Weighted clusters for a compass-type model on the J₁–J₂ honeycomb lattice, K = (−1, −0.8)

Spins 1/2 with Pauli matrices σ = (X, Y, Z) sit on the infinite J₁–J₂ honeycomb lattice. Its 2D cell has two sites (A1, A2), and A2(−1,0) is A2 shifted by (−1,0) cells. Each cell's nine bonds form two symmetry classes:
class 1, K₁ = −1: x-bonds A1–A2, A1–A2(−1,0), A1–A2(0,−1) (first neighbours, making a connected net)
class 2, K₂ = −0.8: y-bonds A1–A1(1,0), A1–A1(0,1), A1–A1(1,−1), A2–A2(1,0), A2–A2(0,1), A2–A2(1,−1) (second neighbours, making separate nets)
H = Σ K σᵞᵢσᵞⱼ counts each bond once. Here γ is the bond's own axis. Bound the ground-state energy per site, e.

Bounds are rounded outwards (lower ones down, upper ones up), and a tiny safety margin can shift even round values. Unless stated otherwise, gaps and percentages come from the printed numbers.

Let k₁, k₂ be the means of ⟨σᵞσᵞ⟩ over each class. Then e = −1.5 k₁ − 2.4 k₂. A site's half of its bonds splits by axis into anticommuting sums, with norms (1.5, 2.4) at A1. Their squares add, so e ≥ −√(1.5² + 2.4²) ≥ −2.8302.

Any state bounds e from above. These repeat a unit along the given cell vectors, perhaps with commuting or disjoint gates on top, so that interval arithmetic can evaluate them on the infinite lattice.
optimized unit | repeated by | e ≤
two unentangled spins | (1,0) (0,1) | −2.4 + 10⁻⁶
two spins with 9 commuting gates exp(−iθSᶻSᶻ), one a bond, in local axes | (1,0) (0,1) | −2.4793
one 16-site cluster | (3,−2) (1,2) | −2.4628
one 16-site cluster joined by four 4-site gates | (2,0) (2,−4) | −2.4797

For Anderson's cluster bound, spread one cell's total couplings, −3 for k₁ and −4.8 for k₂, over the matching terms in a cluster, to make an operator W. Averaged over its symmetry copies, ⟨W⟩ = 2e in the ground state, so e ≥ λ/2 for its lowest eigenvalue λ. The weights can be tuned, and other terms added with weights that cancel over equivalent places, since neither changes that average. These are six of 50 clusters tried with tuned weights, each the best trade-off of bound and simplicity in its size range, except IV, picked as a weaker contrast:
I, A1 with four of its nine neighbours: A1, A2(−1,0), A2(0,−1), A1(−1,0), A1(0,−1)
II, A1 with five of its nine neighbours and one further site: A1, A2, A2(−1,0), A2(0,−1), A1(−1,0), A1(0,−1), A2(−1,−1)
III, a class-2 triangle with six of its 15 neighbours: A1, A1(1,0), A1(1,−1), A2, A2(0,−1), A2(1,−1), A1(0,1), A1(0,−1), A1(2,−1)
IV, a class-2 triangle with six of its 16 neighbours: A1, A1(1,0), A1(0,1), A2(1,0), A2(−1,0), A2(0,1), A2(0,−1), A2(1,−1), A2(−1,1)
V, a square with six of its 16 neighbours: A1, A2, A2(1,−1), A1(1,−1), A1(1,0), A2(0,−1), A1(0,1), A2(−1,0), A1(2,−1), A2(1,−2)
VI, a class-1 bond with its twelve neighbours: A1, A2, A1(1,0), A1(0,1), A2(−1,0), A2(0,−1), A1(1,−1), A1(−1,1), A2(1,−1), A2(−1,1), A1(−1,0), A1(0,−1), A2(1,0), A2(0,1)

The table has certified lower bounds on e, with the number of free weights in brackets. The gap is from a row's best bound to the best trial state's energy, relative to that energy's magnitude, 2.4797.
cluster | sites | bonds by class | equal weights | tuned weights | added pair terms | added four-site terms | gap | seconds
I | 5 | 4+4 | −2.6443 | −2.6101 (3) | −2.5496 (9) | −2.5493 (24) | 2.8% | 0.1
II | 7 | 7+8 | −2.5341 | −2.5205 (7) | −2.5107 (24) | −2.5031 (165) | 0.94% | 1
III | 9 | 9+12 | −2.5292 | −2.4971 (3) | −2.4935 (9) | −2.4915 (45) | 0.48% | 3
IV | 9 | 6+9 | −2.5902 | −2.5526 (2) | −2.5240 (6) | −2.5221 (12) | 1.7% | 1
V | 10 | 10+14 | −2.5175 | −2.4894 (5) | −2.4866 (24) | not run | 0.28% | 1
VI | 14 | 15+24 | −2.5140 | −2.4819 (10) | −2.4810 (57) | not run | 0.052% | 61
On VI, tuned weights close 94% of the gap from −2.5140 and added pair terms 2.6%. The 7 sites of II beat the 9 of IV by 0.019.

Number the sites of V from 1 to 10. Each row's terms share its weight evenly.
for | terms | equal weight | mean in a ground state of that W | tuned weight
k₁ | 1–2, 3–4 | −0.6 | 0.169 | −0.9
k₁ | 1–6, 2–5, 3–5, 4–6 | −1.2 | 0.141 | −1.1
k₁ | 1–8, 2–7, 3–9, 4–10 | −1.2 | 0.191 | −1
k₂ | 1–4, 2–3 | −24/35 | 0.922 | −2.8
k₂ | 1–5, 2–6, 3–6, 4–5 | −48/35 | 0.941 | −1.5
k₂ | 1–7, 2–8, 3–10, 4–9 | −48/35 | 0.943 | −1.4
k₂ | 5–7, 5–9, 6–8, 6–10 | −48/35 | 0.962 | 0.9
Equal weights let k₂ be 0.922 on 1–4 but 0.962 on the equivalent 5–7. Tuning gives these two terms the weights −1.4 and 0.23, and both means become 0.950 in a mixture of the tuned W's lowest states. With these rounded weights, interval Cholesky factorization proves W ≥ −4.9790, so e ≥ −2.4895. The table's −2.4894 comes from a separate certificate, with the weights tuned to seven decimals.

That optimum still tells apart operators that the lattice makes equivalent. Added terms equalize the sets (a) and (b) in turn, each the best of up to four tried, using three of the 19 further free weights.
set | added terms | mean just before its turn | weight
(a) | X₁X₃, X₂X₄ | 0.033 | −0.06
(a) | X₅X₆ | 0.082 | 0.03
(a) | X₇X₈, X₉X₁₀ | 0.102 | 0.03
(b) | X₁X₁₀, X₄X₈, X₃X₇, X₂X₉ | 0.036 | −0.06
(b) | X₅X₈, X₅X₁₀, X₆X₇, X₆X₉ | 0.077 | 0.06
The seven earlier weights are now −0.98, −1, −1.02, −2.82, −1.55, −1.65, 1.22. With this rounding, W ≥ −4.9755, so e ≥ −2.4878, a gain of 0.0017. With unrounded weights, the two steps bring 58% and 42% of the gain. The table's −2.4866 comes from a separate certificate, with all 24 free weights tuned to seven decimals.

The best lower bound is the table's entry for VI with added pair terms, whose certificate isn't printed. So −2.4810 ≤ e ≤ −2.4797. Diagonalizing 16 sites with periods (3,−2) (1,2) gives an uncertified −2.4803.

Retuning cluster V, without added terms, at other values of K₂ gives these bounds, beside its uncertified means:
K₂ | e ≥ | k₁ | k₂
−1.4 | −4.2463 | 0.06 | 0.99
−1.2 | −3.6548 | 0.08 | 0.98
−1 | −3.0675 | 0.10 | 0.97
−0.6 | −1.9412 | 0.28 | 0.85
−0.4 | −1.6035 | 0.87 | 0.24
0 | −1.5001 | 1.00 | 0.00
Used as a trial state at another K₂, the original ground state has energy e + (3k₂)(K₂ + 0.8), which can't be below that row's bound. Since e ≤ −2.4797, K₂ = −0.6 gives k₂ ≥ (−1.9412 + 2.4797)/0.6 ≥ 0.897 and K₂ = −1.2 gives k₂ ≤ (−3.6548 + 2.4797)/(−1.2) ≤ 0.980.